The monomer–dimer gas on a three-dimensional net with coordination 3 and 4

The infinite net has sites A to E in each cell (r₁,r₂,r₃). The bonds are A–B, A–B(−1,0,0), A–E(0,−1,0), B–C, C–D, C–E, D–D(0,0,1), E–E(0,0,1) and their translates, where a bare letter means cell 0. Dimers cover bonds, no two sharing a site, with activity z = 1/4. Bound the pressure p = lim (ln Z)/N per site.

Bounds are rounded outwards (lower ones down, upper ones up). Gaps and percentages come from the printed numbers.

By Heilmann–Lieb the matching polynomial's roots are real, with squares x ≤ 4(4 − 1) = 12. So p is the mean of g(x) = ½ ln(1 + (1/4)x), whose derivatives alternate in sign. By Godsil, ⟨xᵏ⟩ counts closed walks of length 2k on the tree of self-avoiding paths.

From A, the paths of 1, 2, … steps number 3, 7, 16, 38, 86, and the closed walks of 2, 4, … steps 3, 3² + 2×2 + 3 = 16, 3³ + 2×3×7 + 2×2² + 3² + 16 = 102, then 716 and 5346.
From B, the paths of 1, 2, … steps number 3, 6, 15, 36, 82, and the closed walks of 2, 4, … steps 3, 3² + 3×2 = 15, 3³ + 2×3×6 + 3×2² + 15 = 90, then 600 and 4294.
From C, the paths of 1, 2, … steps number 3, 7, 16, 36, 80, and the closed walks of 2, 4, … steps 3, 3² + 2×2 + 3 = 16, 3³ + 2×3×7 + 2×2² + 3² + 16 = 102, then 714 and 5302.
From D, the paths of 1, 2, … steps number 3, 6, 13, 30, 70, and the closed walks of 2, 4, … steps 3, 3² + 3×2 = 15, 3³ + 2×3×6 + 3×2² + 13 = 88, then 564 and 3842.
From E, the paths of 1, 2, … steps number 4, 10, 22, 46, 100, and the closed walks of 2, 4, … steps 4, 4² + 2×2 + 2×3 = 26, 4³ + 2×4×10 + 2×2² + 2×3² + 22 = 192, then 1502 and 12142.
With one ring of 6 bonds per cell, the mean first departs from that on the tree of all non-reversing paths at k = 6: 242698/5 − 12×1/5 = 242686/5.

For k = 0, 1, …, the moments mₖ = ⟨xᵏ⟩ begin 1, 16/5, 88/5, 574/5, 4096/5, 30926/5, 242686/5, 1957944/5. The means of (12 − x)xᵏ begin 44/5, 104/5, 482/5, 2792/5, 18226/5, 128426/5.

A Gauss, Radau or Lobatto rule replaces the spectrum by a few weighted nodes with the same moments up to order K, fixing none, one or both ends of x's range as nodes. The others are the roots of a polynomial that is orthogonal under the weight which vanishes at those ends. The rule integrates a Hermite interpolant of g, whose remainder has one sign, so rules with a node at 0 give lower bounds and the others upper bounds.
K = 1: Lobatto gives (11/15) g(0) + (4/15) g(12), so p ≥ 0.184.
   Gauss gives g(16/5), so p ≤ 0.294.
K = 2: Radau gives (23/55) g(0) + (32/55) g(11/2), so p ≥ 0.251.
   Radau gives (242/265) g(26/11) + (23/265) g(12) ≈ 0.2120 + 0.0602, so p ≤ 0.273.
K = 3: Lobatto gives (433/1205) g(0) + 0.6093 g(241/52) + (12/383) g(12) ≈ 0 + 0.2344 + 0.0217, so p ≥ 0.2561.
   Gauss, from the roots of 92x² − 731x + 720, gives 0.6370 g(1.152) + 0.3630 g(6.794) ≈ 0.0806 + 0.1802, so p ≤ 0.2608.
K = 4: Radau, from the roots of 120x² − 1252x + 2581, gives 0.26602 g(0) + 0.49864 g(2.828) + 0.23534 g(7.605) ≈ 0 + 0.1333 + 0.1253, so p ≥ 0.2586.
   Radau, from the roots of 866x² − 6060x + 4837, gives 0.5718 g(0.9188) + 0.4161 g(6.079) + 0.01208 g(12) ≈ 0.0591 + 0.1923 + 0.0084, so p ≤ 0.2598.
K = 5: Lobatto, from the roots of 14511x² − 137440x + 247417, gives 0.2416 g(0) + 0.468595 g(2.41694) + 0.28510 g(7.0545) + 0.004684 g(12) ≈ 0 + 0.110740 + 0.144908 + 0.003247, so p ≥ 0.25889.
   Gauss, from the roots of 10299x³ − 132148x² + 417733x − 193266, gives 0.4429 g(0.5563) + 0.39589 g(4.1535) + 0.16122 g(8.1214) ≈ 0.02884 + 0.14097 + 0.08937, so p ≤ 0.25918.
K = 6: Radau, from the roots of 96633x³ − 1462116x² + 6237811x − 6592597, gives 0.19284889 g(0) + 0.37407314 g(1.582451) + 0.31426953 g(5.107985) + 0.11880844 g(8.440172) ≈ 0 + 0.062346 + 0.129299 + 0.067402, so p ≥ 0.259047.
   Radau, from the roots of 358689x³ − 4281678x² + 12304363x − 4939651, gives 0.411226 g(0.477679) + 0.3887335 g(3.729844) + 0.1982983 g(7.729497) + 0.001742 g(12) ≈ 0.0231953 + 0.1280477 + 0.1066659 + 0.0012075, so p ≤ 0.259117.

Gaps are relative to the last row's midpoint, p ≈ 0.259, and K = 9 is skipped.
K | p ≥ | p ≤ | gap/p
6 | 0.259047 | 0.259117 | 0.027%
7 | 0.259060 | 0.259079 | 0.0073%
8 | 0.2590702 | 0.2590749 | 0.0018%
10 | 0.25907182 | 0.25907215 | 0.00013%
11 | 0.259071884 | 0.259071972 | 3.4×10⁻⁵%
These rules and 16 exact moments took 0.7 s. The Mayer series begins 2/5 − 11/40 + 287/960 − 2/5 ≈ 0.02396, with growing terms from the second on. Over a range of z, K = 8 gives:
z | p ≥ | p ≤
1/16 | 0.086342 | 0.086343
1/8 | 0.154137 | 0.154138
1/4 | 0.259070 | 0.259075
1/2 | 0.406689 | 0.406782
1 | 0.59652 | 0.59743
5/2 | 0.9017 | 0.9092

The covered share of the sites is ρ = ⟨zx/(1 + zx)⟩. Its derivatives in x alternate too, and the rules without the top node are Padé approximants. These are the first few.
ρ ≤ 16z/(5 + 16z) ≤ 0.4445
ρ ≥ 32z/(10 + 55z) ≥ 0.3368
ρ ≤ (1472z + 3600z²)/(460 + 3655z + 3600z²) ≤ 0.3710
ρ ≥ (1920z + 9472z²)/(600 + 6260z + 12905z²) ≥ 0.3607
ρ ≤ (164784z + 1208056z² + 966330z³)/(51495 + 660740z + 2088665z² + 966330z³) ≤ 0.3638
K = 11 gives 0.3630894 ≤ ρ ≤ 0.3630906. The Bethe approximation, which ignores rings, gives p ≈ 0.25907115, and that lies 0.00028% of p below the lower bound.